Weighted Anderson clusters for the spin-(1, ½, 1) Heisenberg double comb

Each cell n ∈ ℤ has spins aₙ, bₙ and cₙ of lengths 1, ½ and 1 (ħ = 1), and

H = Σₙ [bₙ·bₙ₊₁ + 0.25 (aₙ·bₙ + bₙ·cₙ)].

Bound the ground-state energy per cell, e, by sharing each coupling among its copies in a finite cluster, equally and then optimally.

Gaps and percentage ranges come from the printed, rounded bounds, and the ranges are rounded outwards (lower ends down, upper ends up).

If the translates of K add up to H, then e is at least K's lowest level. All bounds are verified and rounded outwards. On the consecutive sites b₁, c₁, a₂, b₂ (written b₁…b₂), equal shares give

K = b₁·b₂ + (1/4) (a₂·b₂ + b₁·c₁).

For total spin 0, with b₁ + c₁ of length ½ or 3/2, the matrix is [[−7/12, √2/3], [√2/3, −1/6]]. The sectors of K begin at −(3 + √17)/8 ≈ −0.8904 for total spin 0 (2 multiplets), −0.859 for 1 (4), −0.777 for 2 (3) and 0.5 for 3 (1). So e ≥ −0.891.

On b₁…b₃, equal shares give

K = (1/2) (b₁·b₂ + b₂·b₃) + (1/8) (a₂·b₂ + a₃·b₃ + b₁·c₁ + b₂·c₂).

The lowest sectors of K begin at −0.739 for total spin ½ (30 multiplets), −0.723 for 3/2 (42), −0.693 for 5/2 (34) and −0.639 for 7/2 (18). So e ≥ −0.739.

The lowest multiplet has ⟨a₂·b₂⟩ = −0.48 and ⟨a₃·b₃⟩ = −0.75; ⟨b₁·c₁⟩ = −0.75 and ⟨b₂·c₂⟩ = −0.48. To first order, moving part of a positive coupling to a copy with a higher mean raises the level. Optimizing and rounding gives

K = 0.5 b₁·b₂ + 0.5 b₂·b₃ + 0.25 a₂·b₂ + 0.25 b₂·c₂.

The lowest sectors of K begin at −0.6914 for total spin ½, −0.6914 for 3/2, −(3 + √65)/16 ≈ −0.6914 for 5/2, −(3 + √65)/16 ≈ −0.6914 for 7/2 and −(3 + √65)/16 ≈ −0.6914 for 9/2. So e ≥ −0.692. These shares leave c₁ and a₃ out altogether.

Matrix-product states of bond dimension χ give e ≤ −0.647 (χ = 2), −0.650 (χ = 4), −0.653 (χ = 8) and −0.654 (χ = 16 to 48). For 9 of the 16 clusters tried, picked by their results, the table has the lower bound with equal shares, that level's total spin, and the bound with optimized shares. A gap is the distance to −0.654 as a fraction of |e| ≈ 0.654.

cluster | spins | states | equal shares | total spin | gap | optimized | gap | time
b₁…b₂ | 4 | 36 | −0.891 | 0 | 36% | −0.891 | 36% | 0.01 s
a₁…b₂ | 5 | 108 | −0.855 | 1 | 31% | −0.847 | 30% | 0.02 s
a₁…c₂ | 6 | 324 | −0.847 | 0 | 30% | −0.847 | 30% | 0.01 s
b₁…b₃ | 7 | 648 | −0.739 | ½ | 13% | −0.692 | 5.8% | 0.07 s
a₁…a₃ | 7 | 972 | −0.847 | 1 | 30% | −0.847 | 30% | 0.02 s
c₁…c₃ | 7 | 972 | −0.847 | 1 | 30% | −0.847 | 30% | 0.01 s
a₁…b₃ | 8 | 1944 | −0.728 | ½ | 11% | −0.692 | 5.8% | 0.4 s
a₁…c₃ | 9 | 5832 | −0.719 | 3/2 | 9.9% | −0.692 | 5.8% | 0.3 s
b₁…b₄ | 10 | 11664 | −0.715 | 0 | 9.3% | −0.684 | 4.6% | 3 s

So −0.684 ≤ e ≤ −0.654. The lower bound comes from the row b₁…b₄, whose shares are listed below. Optimized, b₁…b₃ already beats the −0.715 of ten spins with equal shares. The cluster a₁…a₃, which cuts b₀·b₁ on the left and b₂·b₃, a₃·b₃ on the right, leaves an optimized gap of 0.193, which is 5.1 times the 0.038 of b₁…b₃, which cuts b₀·b₁, a₁·b₁ on the left and b₃·b₄, b₃·c₃ on the right. On b₁…b₃ optimizing gains 0.047. With the rest kept equal, reweighting bₙ·bₙ₊₁ alone recovers under 0.1% of the unrounded gain; aₙ·bₙ and bₙ·cₙ alone, over 99.9%.

On b₁…b₄, the rounded shares below, listed from left to right, prove e ≥ −0.684. At the optimum, some state of the lowest level gives all copies of a term one mean. The means are uncertified.

term | copies' means at equal shares | new shares | common mean at the optimum | trial state
bₙ·bₙ₊₁ | −0.48, −0.32, −0.48 | 0.26, 0.48, 0.26 | −0.408 | −0.374
aₙ·bₙ | −0.52, −0.52, −0.70 | 0.12, 0.12, 0.01 | −0.552 | −0.562
bₙ·cₙ | −0.70, −0.52, −0.52 | 0.01, 0.12, 0.12 | −0.552 | −0.562

The classical energy is −0.5, so fluctuations deepen it by 30.8 to 36.8%. Linear spin-wave theory gives −0.6467, above [−0.684, −0.654].

With coupling J on aₙ·bₙ and bₙ·cₙ, the cluster b₁…b₃ has these rounded best shares. The upper bounds use χ ≤ 16.

J | equal-share bound | shares of bₙ·bₙ₊₁ | aₙ·bₙ | bₙ·cₙ | e ≥ | e ≤
0.125 | −0.602 | 0.5, 0.5 | 0.125, 0 | 0, 0.125 | −0.573 | −0.526
0.375 | −0.905 | 0.5, 0.5 | 0.375, 0 | 0, 0.375 | −0.839 | −0.803
0.5 | −1.089 | 0.5, 0.5 | 0.5, 0 | 0, 0.5 | −1 | −0.965
0.75 | −1.485 | 0.5, 0.5 | 0.75, 0 | 0, 0.75 | −1.346 | −1.309